The least nuclear charge that holds nine bosons, three of charge −3 and six of charge −4

In the continuum, bosons of unit mass, three of charge −3 and six of charge −4, surround a fixed charge Z: H = Σ (pᵢ²/2 − Zqᵢ/rᵢ) + Σ qᵢqⱼ/rᵢⱼ, with qᵢ their charges' magnitudes. Bound Z*, the infimum of the Z at which the bottom E of its spectrum is an eigenvalue.

Bounds are rounded outwards (lower ones down, upper ones up). Gaps come from the printed bounds.

1. Lieb's argument. Let ψ be a normalizable ground state, and take the inner product of (H − E)ψ = 0 with rᵢψ, the weight being cut off far away if need be. The Hamiltonian without particle i is at least E, and the kinetic term is positive, as rp² + p²r > 0 by Hardy's inequality. So Σⱼ qᵢqⱼ⟨rᵢ/rᵢⱼ⟩ < Zqᵢ. Summed over any group, with rᵢ + rⱼ ≥ rᵢⱼ, this gives (Σq)² − Σq² < 2ZΣq. Taking in more and more of the particles:
Charge −4: Z > (24² − 6·16)/48 = 10
All particles: Z > (33² − (3·9 + 6·16))/66 = 161/11 ≥ 14.63

2. Adding the last particle. Multiply a lowest state of the others by e^(−ζr), whose normalized density has a potential nowhere above ζ. Symmetry needn't be imposed, as the lowest energy is always bosonic. The energy changes by at most ζ²/2 − 3(Z − 30)ζ for a charge −3 and ζ²/2 − 4(Z − 29)ζ for a charge −4. For Z > 30 each can be negative, so E lies below every threshold, and is an eigenvalue by the HVZ theorem.

Result: 14.63 ≤ Z* ≤ 30. Relative to the charge that makes it neutral, 33, the gaps are 60.6% (charge −4) and 46.6% (all particles).

At Z = 34, the best ζ in step 2 shows that removal costs I ≥ 12²/2 for a charge −3 and 20²/2 for a charge −4. The Hamiltonian without particle i is then at least E + Iᵢ, and step 1 sharpens to Σ Iᵢ⟨rᵢ⟩ < ZΣq − Σ qᵢqⱼ, over pairs. That gives 216⟨r⟩₃ + 1200⟨r⟩₄ < 34·33 − 483 = 639, where the subscript is q. So the mean radii are below 2.96 and 0.533.

Second case. Bosons of unit mass, four of charge −3 and four of charge −4, surround a fixed charge Z: H = Σ (pᵢ²/2 − Zqᵢ/rᵢ) + Σ qᵢqⱼ/rᵢⱼ, with qᵢ their charges' magnitudes.

1. Lieb's argument.
Charge −4: Z > (16² − 4·16)/32 = 6
All particles: Z > (28² − (4·9 + 4·16))/56 = 171/14 ≥ 12.21

2. Adding the last particle. The energy changes by at most ζ²/2 − 3(Z − 25)ζ for a charge −3 and ζ²/2 − 4(Z − 24)ζ for a charge −4. For Z > 25 each can be negative, so E lies below every threshold, and is an eigenvalue by the HVZ theorem.

Result: 12.21 ≤ Z* ≤ 25. Relative to the charge that makes it neutral, 28, the gaps are 67.9% (charge −4) and 45.7% (all particles).

At Z = 29, the best ζ in step 2 shows that removal costs I ≥ 12²/2 for a charge −3 and 20²/2 for a charge −4. That gives 288⟨r⟩₃ + 800⟨r⟩₄ < 29·28 − 342 = 470, where the subscript is q. So the mean radii are below 1.64 and 0.588.

Third case. Bosons of unit mass, six of charge −3 and two of charge −4, surround a fixed charge Z: H = Σ (pᵢ²/2 − Zqᵢ/rᵢ) + Σ qᵢqⱼ/rᵢⱼ, with qᵢ their charges' magnitudes.

1. Lieb's argument.
Charge −4: Z > (8² − 2·16)/16 = 2
All particles: Z > (26² − (6·9 + 2·16))/52 = 295/26 ≥ 11.34

2. Adding the last particle. The energy changes by at most ζ²/2 − 3(Z − 23)ζ for a charge −3 and ζ²/2 − 4(Z − 22)ζ for a charge −4. For Z > 23 each can be negative, so E lies below every threshold, and is an eigenvalue by the HVZ theorem.

Result: 11.34 ≤ Z* ≤ 23. Relative to the charge that makes it neutral, 26, the gaps are 80.8% (charge −4) and 44.8% (all particles).

At Z = 27, the best ζ in step 2 shows that removal costs I ≥ 12²/2 for a charge −3 and 20²/2 for a charge −4. That gives 432⟨r⟩₃ + 400⟨r⟩₄ < 27·26 − 295 = 407, where the subscript is q. So the mean radii are below 0.943 and 1.02.